Density-matrix conditions for a seven-site cluster with 10 bonds in the Hubbard model

The seven sites have one orbital each, and the 10 bonds are 1–2–…–7, 1–6, 1–7, 4–7 and 5–7. The Hamiltonian is H = −t Σ hᵢⱼ + U Σ nᵢ↑nᵢ↓, where hᵢⱼ = Σσ (c†ᵢσ cⱼσ + h.c.) hops along a bond. Here t = 1 and U = 4, so energies are in units of t.

We bound E₀, the lowest energy of this finite lattice model with five electrons and any spin, by minimizing ⟨H⟩ under conditions that every two-electron density matrix obeys. The dual solutions are verified in interval arithmetic.

Bounds are rounded outwards (lower ones down, upper ones up). Gaps, gains and their percentages come from the printed numbers.

The one-electron levels are −3.066, −1.222, −1, 0.652, 1, 1.636 and 2, so five free electrons leave an open shell, with one in the orbital at −1. The best determinant found gives E₀ ≤ −6.416 and a Lanczos vector of spin 1/2 over 735 determinants gives E₀ ≤ −7.232, a correlation energy of 0.816.

Averaged over spin rotations and the symmetry (1↔4, 2↔3, 5↔6), the one- and two-electron density matrices have 353 distinct entries, which fix ⟨H⟩ and are tied by ⟨Σnᵢ⟩ = 5 and ⟨c†c(Σnᵢ − 5)⟩ = 0. Condition D asks for ⟨A†A⟩ ≥ 0 for every combination A of products cc, which gives blocks of 28 singlet and 21 triplet pairs. Alone, it lets all 10 electron pairs take the ground state of two electrons with the one-body terms divided by 4. That energy is at least −1.3143 for a singlet and −1.0722 for a triplet, so E₀ ≥ 10×(−1.3143) = −13.1430. This puts 4.52 electrons in one orbital.

Q does the same for c†c†, and G for c†c less a constant, with 49 charge and 49 spin operators. T1 and T2 ask for ⟨A†A + AA†⟩ ≥ 0 with A made of ccc or of c†cc, in which three-electron terms cancel; T2 has 343 spin-½ and 147 spin-3/2 operators. Symmetry splits the blocks further.

conditions | largest block | seconds | E₀ ≥ | gap/correlation energy
DQ | 16 | 0.1 | −8.239 | 123%
DG | 25 | 0.2 | −7.605 | 46%
DQG | 25 | 0.3 | −7.526 | 36%
DQG + T1 | 56 | 0.7 | −7.438 | 25%
DQG + T2 terms within a bond | 34 | 0.4 | −7.525 | 36%
DQG + T2 terms on any two sites | 67 | 0.6 | −7.482 | 31%
DQG + T1 + T2 | 172 | 5.7 | −7.311 | 9.7%
DQG at Sᶻ = ½, without the spin average | 49 | 2.5 | −7.421 | 23%

The optima found violate the missing conditions by these lowest eigenvalues, for A with a unit vector of coefficients over distinct products of spin orbitals.

optimum | Q (singlet, triplet) | G (charge, spin) | T1 (spin ½, 3/2) | T2 (spin ½, 3/2)
D | −1.3, −1.3 | −0.92, −6.8 | −1.4, −1.4 | −6.8, −6.8
DQ | imposed | −0.10, −0.15 | −0.060, −0.037 | −0.18, −0.21
DG | −0.11, ≥ 0 | imposed | −0.14, −0.0055 | −0.14, −0.021
DQG | imposed | imposed | −0.038, −0.0065 | −0.036, −0.023
DQG + T1 | imposed | imposed | imposed | −0.019, −0.017

A most violated T2 operator at the DQG optimum has 2%, 62% and 36% of its weight on one, two and three sites. Of the 0.215 that T1 and T2 gain together, T1 alone brings 41% and T2 within bonds 0.5%. Taking one block out of DQG lowers its unrounded bound by 0.516 for D's singlets, 0.247 for G's spin block, 0.079 for Q's singlets, 0.044 for D's triplets and 0.020 for G's charge block, and by under 0.001 for Q's triplets. Some of the uncertified optimal moments compare with the symmetry-averaged trial state's as follows.

moment | DQ | DQG | all five | trial state
⟨n₁⟩ | 0.742 | 0.737 | 0.724 | 0.704
⟨n₂⟩ | 0.779 | 0.800 | 0.818 | 0.851
⟨n₅⟩ | 0.657 | 0.649 | 0.642 | 0.628
⟨n₇⟩ | 0.643 | 0.628 | 0.633 | 0.635
⟨n₁↑n₁↓⟩ | 0.015 | 0.032 | 0.040 | 0.039
⟨n₂↑n₂↓⟩ | 0.025 | 0.040 | 0.059 | 0.073
⟨n₅↑n₅↓⟩ | 0.011 | 0.034 | 0.041 | 0.044
⟨n₇↑n₇↓⟩ | 0.014 | 0.042 | 0.048 | 0.051
⟨h₁₂⟩ | 0.887 | 0.843 | 0.848 | 0.831
⟨h₁₆⟩ | 0.879 | 0.842 | 0.821 | 0.776
⟨h₁₇⟩ | 0.639 | 0.658 | 0.642 | 0.624
⟨h₂₃⟩ | 1.094 | 1.040 | 1.134 | 1.258
⟨h₅₆⟩ | 0.741 | 0.768 | 0.792 | 0.847
⟨S₁·S₂⟩ | −0.193 | −0.129 | −0.124 | −0.111
⟨S₁·S₆⟩ | −0.197 | −0.120 | −0.095 | −0.065
⟨S₁·S₇⟩ | −0.107 | −0.073 | −0.064 | −0.060
⟨S₂·S₃⟩ | −0.315 | −0.239 | −0.287 | −0.365
natural occupation 2 | 1.578 | 1.560 | 1.659 | 1.802
natural occupation 3 | 1.231 | 1.171 | 1.107 | 1.001
natural occupation 4 | 0.074 | 0.135 | 0.135 | 0.145

As U varies, the first three rungs give these lower bounds.

U | best determinant | trial spin | E₀ ≤ | DQ | DG | DQG | last gap/correlation energy
−4 | −13.388 | 1/2 | −14.260 | −41.672 | −15.288 | −15.264 | 115%
1 | −8.720 | 1/2 | −8.790 | −8.946 | −8.829 | −8.813 | 33%
2 | −7.882 | 1/2 | −8.151 | −8.592 | −8.292 | −8.236 | 32%
4 | −6.416 | 1/2 | −7.232 | −8.239 | −7.605 | −7.526 | 36%
8 | −4.818 | 1/2 | −6.240 | −7.960 | −6.976 | −6.896 | 46%
16 | −3.901 | 1/2 | −5.467 | −7.779 | −6.558 | −6.463 | 64%